BeHe₄¹¹⁺ as an even chain of five: a two-sided bound from Temple's inequality, with the next level bounded by Sturmians

An electron moves around these fixed nuclei, with positions (x, y, z) in bohr:
  1: charge 4 at (0, 0, −0.233)
  2: charge 2 at (0, 0, 0.047)
  3: charge 2 at (0, 0, 0.327)
  4: charge 2 at (0, 0, 0.607)
  5: charge 2 at (0, 0, 0.887)
E is the ground-state energy. In atomic units, without the constant repulsion between the nuclei, H = −∇²/2 + V, where V is the sum over the nuclei of −(charge)/(distance from the nucleus). Write Δ for ∇².
A variational calculation with many Gaussians gives E ≈ −24.315 (computed). It guides the search, but the proof does not rely on it. The task is to bound E from both sides, without a basis set. Proved bounds are rounded outwards at each step, and the window comes from the printed bounds.

Let E₁ be the next level among states that are even in x and y, as the lowest one is. On these states (H − E)(H − E₁) ≥ 0, as no level lies between. For a trial state with mean ⟨H⟩ < E₁ and variance σ² = ⟨H²⟩ − ⟨H⟩², that gives
  ⟨H⟩ − σ²/(E₁ − ⟨H⟩) ≤ E ≤ ⟨H⟩ (Temple's inequality).
E₁ may be replaced by a proved lower bound that is still above ⟨H⟩, but not by a variational estimate, which is too high. So first bound E₁ from below.

Let T = (k² − ∇²)/2. By the Birman–Schwinger principle, H has as many levels below −k²/2 as −kT⁻¹V has eigenvalues above k. For one nucleus of charge Z, that operator's eigenvalues are Z/n, and its eigenfunctions are the Sturmians of shell n, which are hydrogen-like orbitals that all have the exponent k. Keep the shells n ≤ N on each nucleus, and raise its other eigenvalues to Z/(N + 1). In the inner product ⟨f|T|g⟩, that gives
  −kT⁻¹V ≤ C + F,
where the number C is the sum of Z/(N + 1) over the nuclei, and F is the sum of Z(1/n − 1/(N + 1)) times the projection on each shell that is kept. F has finite rank, so its eigenvalues are those of a small matrix of the Sturmians' overlaps. These are polynomials times exponentials, such as (1 + kR) exp(−kR) for two 1s Sturmians a distance R apart. If C plus F's second largest eigenvalue on these states is at most k, then E₁ ≥ −k²/2. Here are the smallest such k, rounded up, as shells are added:
  N | size of the matrix | C | k | F's two largest eigenvalues | −k²/2, rounded down
  1 | 5 | 6.000 | 7.58 | 2.293, 1.579 | −28.8
  2 | 15 | 4.000 | 6.61 | 3.535, 2.599 | −21.9
  3 | 35 | 3.000 | 6.29 | 4.407, 3.279 | −19.8
At k = 6.29, the condition was verified in interval arithmetic, which proves E₁ ≥ −19.8.

Terms that are alike share a coefficient, and are written as sums:
  Σ is over all the nuclei
  Σ_A is over nucleus 1
  Σ_B is over nucleus 2
  Σ_D is over nucleus 4
  Σ_F is over nucleus 5
  Σ_K is over the pair (1, 2), 0.28 apart
  Σ_L is over the pair (2, 3), 0.28 apart
  Σ_M is over the pair (3, 4), 0.28 apart
  Σ_N is over the pair (4, 5), 0.28 apart
Inside a sum, a is the electron's distance from the first nucleus and b from the second. So |∇a| = 1 and Δa = 2/a, and c = ∇a·∇b is the cosine of the angle between the directions to the two nuclei. Also r² = x² + y² + z².

Now take ψ = P, with P a combination of Slater-like functions, so that Hψ = VP − ΔP/2. The variance is the mean square of Hψ/ψ − ⟨H⟩, the deviation of the local energy. The tables of regions show where that is large, but do not steer the search. Each round scans a fixed list of functions, with exponents and constants sized from the variational calculation, skipping any that are nearly combinations of those in use. Of the candidates that do not raise ⟨H⟩ too far, it keeps the one that gives the least σ². The others shown are sampled afterwards, favouring a low σ² or ⟨H⟩ but leaving out near-ties with the one kept. These rounds are only computed, and the last state is then treated rigorously.

Using the computed E, draw an exponent at random near 0.9√(−2E), and round it. Start with equal orbitals on all the nuclei, P = Σ(exp(−6.2a)).
Then ⟨H⟩ ≈ −22.28 and σ² ≈ 150. Temple's correction is about 150/2.5 ≈ 60.

Round 1. The variance comes from these regions:
  region | probability | share of σ² | mean deviation there
  within 0.1 of nucleus 1 | 2% | 2% | 5
  within 0.1 of nucleus 2 | 3% | 16% | 15
  within 0.1 of nucleus 3 | 3% | 17% | 16
  within 0.1 of nucleus 4 | 2% | 20% | 20
  within 0.1 of nucleus 5 | 2% | 31% | 36
  in between | 84% | 14% | −2.5
  over 0.5 from every nucleus | 4% | under 0.5% | −3.0
Some of the candidates have these Laplacians:
  f = Σ_N(exp(−6.2a − 3.1b)), Δf = Σ_N((−12.4/a − 6.2/b + 9.61(5 + 4c)) exp(−6.2a − 3.1b)).
  f = Σ_M((a + b) exp(−3.1a − 3.1b)), Δf = Σ_M((2/a − 6.2(a + b)/a + 2/b − 6.2(a + b)/b − 12.4(1 + c) + 19.22(1 + c)(a + b)) exp(−3.1a − 3.1b)).
  f = Σ_L(exp(−10a − 10b)), Δf = Σ_L((−20/a − 20/b + 200 + 200c) exp(−10a − 10b)).
  f = exp(−6.2√(0.1 + r²)), Δf = (38.44r²/(0.1 + r²) + 6.2r²/((0.1 + r²)√(0.1 + r²)) − 18.6/√(0.1 + r²)) exp(−6.2√(0.1 + r²)).
  f = Σ_L((a + b)² exp(−3.1a − 3.1b)), Δf = Σ_L((4(a + b)/a − 6.2(a + b)²/a + 4(a + b)/b − 6.2(a + b)²/b + 4(1 + c) − 24.8(1 + c)(a + b) + 19.22(1 + c)(a + b)²) exp(−3.1a − 3.1b)).
With the coefficients that minimize σ² for each of the 90 candidates, the results include:
  function | its coefficient | ⟨H⟩ | σ²
  Σ_N(exp(−6.2a − 3.1b)) | −0.99 | −22.75 | 136
  Σ_M((a + b) exp(−3.1a − 3.1b)) | 11 | −22.21 | 18.8
  Σ_L(exp(−10a − 10b)) | −3.9 | −22.28 | 123
  exp(−6.2√(0.1 + r²)) | 14 | −23.86 | 32.5
  Σ_L((a + b)² exp(−3.1a − 3.1b)) | 9.1 | −22.26 | 38.4
Keep Σ_M((a + b) exp(−3.1a − 3.1b)). Rounded, P = Σ(exp(−6.2a)) + 10 Σ_M((a + b) exp(−3.1a − 3.1b)).
Then ⟨H⟩ ≈ −22.28 and σ² ≈ 19. Temple's correction is about 19/2.5 ≈ 7.6.

Round 2. The variance comes from these regions:
  region | probability | share of σ² | mean deviation there
  within 0.1 of nucleus 1 | under 0.5% | 2% | −7
  within 0.1 of nucleus 2 | 1% | 7% | −2
  within 0.1 of nucleus 3 | 2% | 4% | −4
  within 0.1 of nucleus 4 | 2% | 4% | −1
  within 0.1 of nucleus 5 | 1% | 16% | 12
  in between | 84% | 64% | −0.2
  over 0.5 from every nucleus | 10% | 3% | 2.1
Some of the candidates have these Laplacians:
  f = Σ_A(exp(−6.2a)/(1 + a)), Δf = Σ_A((−12.4/(a(1 + a)) + 38.44/(1 + a) − 2/(a(1 + a)²) + 12.4/(1 + a)² + 2/(1 + a)³) exp(−6.2a)).
  f = Σ_F(exp(−6.2a)/(0.3 + a)), Δf = Σ_F((−12.4/(a(0.3 + a)) + 38.44/(0.3 + a) − 2/(a(0.3 + a)²) + 12.4/(0.3 + a)² + 2/(0.3 + a)³) exp(−6.2a)).
  f = Σ_B(exp(−20a)), Δf = Σ_B((400 − 40/a) exp(−20a)).
  f = Σ_K((b² − a²) exp(−10b)), Δf = Σ_K((20a²/b − 60b − 100a² + 40ac + 100b²) exp(−10b)).
  f = exp(−10√(0.3 + r²)), Δf = (100r²/(0.3 + r²) + 10r²/((0.3 + r²)√(0.3 + r²)) − 30/√(0.3 + r²)) exp(−10√(0.3 + r²)).
  f = Σ_N((a − b)² exp(−3.1a − 3.1b)), Δf = Σ_N((4(a − b)/a − 6.2(a − b)²/a − 4(a − b)/b − 6.2(a − b)²/b + 4(1 − c) + 19.22(1 + c)(a − b)²) exp(−3.1a − 3.1b)).
With the coefficients that minimize σ² for each of the 89 candidates, the results include:
  function | its coefficient | ⟨H⟩ | σ²
  Σ_A(exp(−6.2a)/(1 + a)) | no gain (meaning under about 1%)
  Σ_F(exp(−6.2a)/(0.3 + a)) | −0.11 | −22.41 | 16.2
  Σ_B(exp(−20a)) | −0.15 | −22.26 | 17.6
  Σ_K((b² − a²) exp(−10b)) | 1.9 | −22.22 | 18.2
  exp(−10√(0.3 + r²)) | 200 | −23.21 | 14.5
  Σ_N((a − b)² exp(−3.1a − 3.1b)) | −3.2 | −22.30 | 18.3
Keep exp(−10√(0.3 + r²)). Rounded, P = Σ(exp(−6.2a)) + 8 Σ_M((a + b) exp(−3.1a − 3.1b)) + 200 exp(−10√(0.3 + r²)).
Then ⟨H⟩ ≈ −23.3 and σ² ≈ 15. Temple's correction is about 15/3.5 ≈ 4.3.

Round 3. The variance comes from these regions:
  region | probability | share of σ² | mean deviation there
  within 0.1 of nucleus 1 | 1% | 18% | −15
  within 0.1 of nucleus 2 | 2% | 2% | −2.4
  within 0.1 of nucleus 3 | 2% | 4% | −4
  within 0.1 of nucleus 4 | 1% | 4% | 1
  within 0.1 of nucleus 5 | 1% | 25% | 15
  in between | 85% | 44% | within ±0.05
  over 0.5 from every nucleus | 8% | 3% | 1.4
Some of the candidates have these Laplacians:
  f = Σ_F(exp(−6.2a)), Δf = Σ_F((38.44 − 12.4/a) exp(−6.2a)).
  f = Σ_M((b² − a²) exp(−20b)), Δf = Σ_M((40a²/b − 120b − 400a² + 80ac + 400b²) exp(−20b)).
  f = Σ_N(exp(−4.96a − 1.24b)), Δf = Σ_N((−9.92/a − 2.48/b + 1.5376(17 + 8c)) exp(−4.96a − 1.24b)).
  f = Σ_L(a exp(−6.2b)), Δf = Σ_L((2/a − 12.4a/b + 38.44a − 12.4c) exp(−6.2b)).
  f = Σ_D(exp(−6.2a)/(1 + a)), Δf = Σ_D((−12.4/(a(1 + a)) + 38.44/(1 + a) − 2/(a(1 + a)²) + 12.4/(1 + a)² + 2/(1 + a)³) exp(−6.2a)).
  f = Σ_K(exp(−6.2a)/(0.3 + b)), Δf = Σ_K((−12.4/(a(0.3 + b)) + 38.44/(0.3 + b) − 2/(b(0.3 + b)²) + 12.4c/(0.3 + b)² + 2/(0.3 + b)³) exp(−6.2a)).
With the coefficients that minimize σ² for each of the 88 candidates, the results include:
  function | its coefficient | ⟨H⟩ | σ²
  Σ_F(exp(−6.2a)) | −0.63 | −23.59 | 10.4
  Σ_M((b² − a²) exp(−20b)) | 0.95 | −23.26 | 14.2
  Σ_N(exp(−4.96a − 1.24b)) | no gain
  Σ_L(a exp(−6.2b)) | 1.2 | −23.19 | 13.5
  Σ_D(exp(−6.2a)/(1 + a)) | no gain
  Σ_K(exp(−6.2a)/(0.3 + b)) | 1.4 | −24.07 | 7.82
Keep Σ_K(exp(−6.2a)/(0.3 + b)). Rounded, P = Σ(exp(−6.2a)) + 7 Σ_M((a + b) exp(−3.1a − 3.1b)) + 500 exp(−10√(0.3 + r²)) + 1.4 Σ_K(exp(−6.2a)/(0.3 + b)).
Then ⟨H⟩ ≈ −24.1 and σ² ≈ 7.9. Temple's correction is about 7.9/4.3 ≈ 1.8.

Round 4. The variance comes from these regions:
  region | probability | share of σ² | mean deviation there
  within 0.1 of nucleus 1 | 3% | 2% | −1.2
  within 0.1 of nucleus 2 | 3% | 5% | −2.1
  within 0.1 of nucleus 3 | 1% | 12% | −7
  within 0.1 of nucleus 4 | 1% | 4% | within ±0.5
  within 0.1 of nucleus 5 | under 0.5% | 25% | 17
  in between | 86% | 48% | 0.2
  over 0.5 from every nucleus | 6% | 4% | −0.3
Some of the candidates have these Laplacians:
  f = Σ_M(exp(−6.2b)/(0.3 + a)), Δf = Σ_M((−12.4/(b(0.3 + a)) + 38.44/(0.3 + a) − 2/(a(0.3 + a)²) + 12.4c/(0.3 + a)² + 2/(0.3 + a)³) exp(−6.2b)).
  f = Σ_M(exp(−6.2a − 3.1b)), Δf = Σ_M((−12.4/a − 6.2/b + 9.61(5 + 4c)) exp(−6.2a − 3.1b)).
  f = Σ_L(ab exp(−3.1a − 3.1b)), Δf = Σ_L((2a/b + 2b/a − 6.2a(2 + c) − 6.2b(2 + c) + 2c + 19.22ab(1 + c)) exp(−3.1a − 3.1b)).
  f = Σ_N(exp(−1.24a − 4.96b)), Δf = Σ_N((−2.48/a − 9.92/b + 1.5376(17 + 8c)) exp(−1.24a − 4.96b)).
With the coefficients that minimize σ² for each of the 87 candidates, the results include:
  function | its coefficient | ⟨H⟩ | σ²
  Σ_M(exp(−6.2b)/(0.3 + a)) | 0.12 | −24.05 | 7.67
  Σ_M(exp(−6.2a − 3.1b)) | 2.3 | −24.10 | 5.25
  Σ_N(exp(−4.96a − 1.24b)) | −0.33 | −24.09 | 7.65
  Σ_L(ab exp(−3.1a − 3.1b)) | −5.0 | −24.05 | 7.67
  Σ_N(exp(−1.24a − 4.96b)) | −1.2 | −24.20 | 4.57
Keep Σ_N(exp(−1.24a − 4.96b)). Rounded, P = Σ(exp(−6.2a)) + 6 Σ_M((a + b) exp(−3.1a − 3.1b)) + 370 exp(−10√(0.3 + r²)) + Σ_K(exp(−6.2a)/(0.3 + b)) − Σ_N(exp(−1.24a − 4.96b)).
Then ⟨H⟩ ≈ −24.2 and σ² ≈ 4.7. Temple's correction is about 4.7/4.4 ≈ 1.1.

Round 5. The variance comes from these regions:
  region | probability | share of σ² | mean deviation there
  within 0.1 of nucleus 1 | 3% | 3% | −1.2
  within 0.1 of nucleus 2 | 3% | 3% | −0.9
  within 0.1 of nucleus 3 | 2% | 9% | −4.3
  within 0.1 of nucleus 4 | 1% | 16% | 4
  within 0.1 of nucleus 5 | under 0.5% | 5% | 2
  in between | 85% | 57% | 0.1
  over 0.5 from every nucleus | 6% | 7% | within ±0.05
Some of the candidates have these Laplacians:
  f = Σ_L(exp(−6.2b)/(0.3 + a)), Δf = Σ_L((−12.4/(b(0.3 + a)) + 38.44/(0.3 + a) − 2/(a(0.3 + a)²) + 12.4c/(0.3 + a)² + 2/(0.3 + a)³) exp(−6.2b)).
  f = z² exp(−10√(0.1 + r²)), Δf = (2 + 100r²z²/(0.1 + r²) + 10r²z²/((0.1 + r²)√(0.1 + r²)) − 70z²/√(0.1 + r²)) exp(−10√(0.1 + r²)).
  f = Σ_M(a exp(−6.2b)), Δf = Σ_M((2/a − 12.4a/b + 38.44a − 12.4c) exp(−6.2b)).
With the coefficients that minimize σ² for each of the 86 candidates, the results include:
  function | its coefficient | ⟨H⟩ | σ²
  Σ_K((b² − a²) exp(−10b)) | −1.1 | −24.21 | 4.47
  Σ_L(exp(−6.2b)/(0.3 + a)) | 0.24 | −24.21 | 3.93
  z² exp(−10√(0.1 + r²)) | 210 | −24.27 | 2.98
  Σ_M(a exp(−6.2b)) | −1.4 | −24.24 | 3.07
Keep z² exp(−10√(0.1 + r²)). Rounded, P = Σ(exp(−6.2a)) + 4 Σ_M((a + b) exp(−3.1a − 3.1b)) + 400 exp(−10√(0.3 + r²)) + 1.2 Σ_K(exp(−6.2a)/(0.3 + b)) − 1.2 Σ_N(exp(−1.24a − 4.96b)) + 200z² exp(−10√(0.1 + r²)).
Then ⟨H⟩ ≈ −24.28 and σ² ≈ 3.0. Temple's correction is about 3.0/4.5 ≈ 0.67.

Round 6. The variance comes from these regions:
  region | probability | share of σ² | mean deviation there
  within 0.1 of nucleus 1 | 3% | 2% | 0.1
  within 0.1 of nucleus 2 | 3% | 6% | −1.5
  within 0.1 of nucleus 3 | 2% | 5% | −2.5
  within 0.1 of nucleus 4 | 1% | 34% | 6
  within 0.1 of nucleus 5 | under 0.5% | 5% | −3
  in between | 86% | 38% | 0.1
  over 0.5 from every nucleus | 5% | 10% | −1.5
Some of the candidates have these Laplacians:
  f = Σ_F(a² exp(−20a)), Δf = Σ_F((6 − 120a + 400a²) exp(−20a)).
  f = Σ_D(exp(−10a)), Δf = Σ_D((100 − 20/a) exp(−10a)).
  f = Σ_M((b − a) exp(−6.2b)), Δf = Σ_M((−2/a + 2/b − 12.4(b − a)/b + 12.4(c − 1) + 38.44(b − a)) exp(−6.2b)).
  f = Σ_B(exp(−10a)), Δf = Σ_B((100 − 20/a) exp(−10a)).
  f = Σ_A(a² exp(−6.2a)), Δf = Σ_A((6 − 37.2a + 38.44a²) exp(−6.2a)).
  f = Σ_M(exp(−1.24a − 4.96b)), Δf = Σ_M((−2.48/a − 9.92/b + 1.5376(17 + 8c)) exp(−1.24a − 4.96b)).
With the coefficients that minimize σ² for each of the 85 candidates, the results include:
  function | its coefficient | ⟨H⟩ | σ²
  Σ_F(a² exp(−20a)) | 21 | −24.272 | 2.87
  Σ_D(exp(−10a)) | −0.28 | −24.279 | 1.94
  Σ_M((b − a) exp(−6.2b)) | 0.97 | −24.282 | 1.77
  Σ_B(exp(−10a)) | 0.087 | −24.273 | 2.91
  Σ_A(a² exp(−6.2a)) | 4.1 | −24.285 | 2.71
  Σ_M(exp(−1.24a − 4.96b)) | −0.41 | −24.271 | 2.65
Keep Σ_M((b − a) exp(−6.2b)). Rounded, P = Σ(exp(−6.2a)) + 3.5 Σ_M((a + b) exp(−3.1a − 3.1b)) + 370 exp(−10√(0.3 + r²)) + Σ_K(exp(−6.2a)/(0.3 + b)) − 1.2 Σ_N(exp(−1.24a − 4.96b)) + 200z² exp(−10√(0.1 + r²)) + Σ_M((b − a) exp(−6.2b)).
Then ⟨H⟩ ≈ −24.28 and σ² ≈ 1.8. Temple's correction is about 1.8/4.5 ≈ 0.40.
One more round still finds a gain, but only six rounds were planned, so stop here.

For the last state kept, integration with interval arithmetic on boxes, with separate bounds at the nuclei and far away, gives −24.289 ≤ ⟨H⟩ ≤ −24.275 and σ² ≤ 1.84. Temple's correction is at most 1.84/4.47 ≤ 0.412, which proves −24.701 ≤ E ≤ −24.275, a window of 0.43.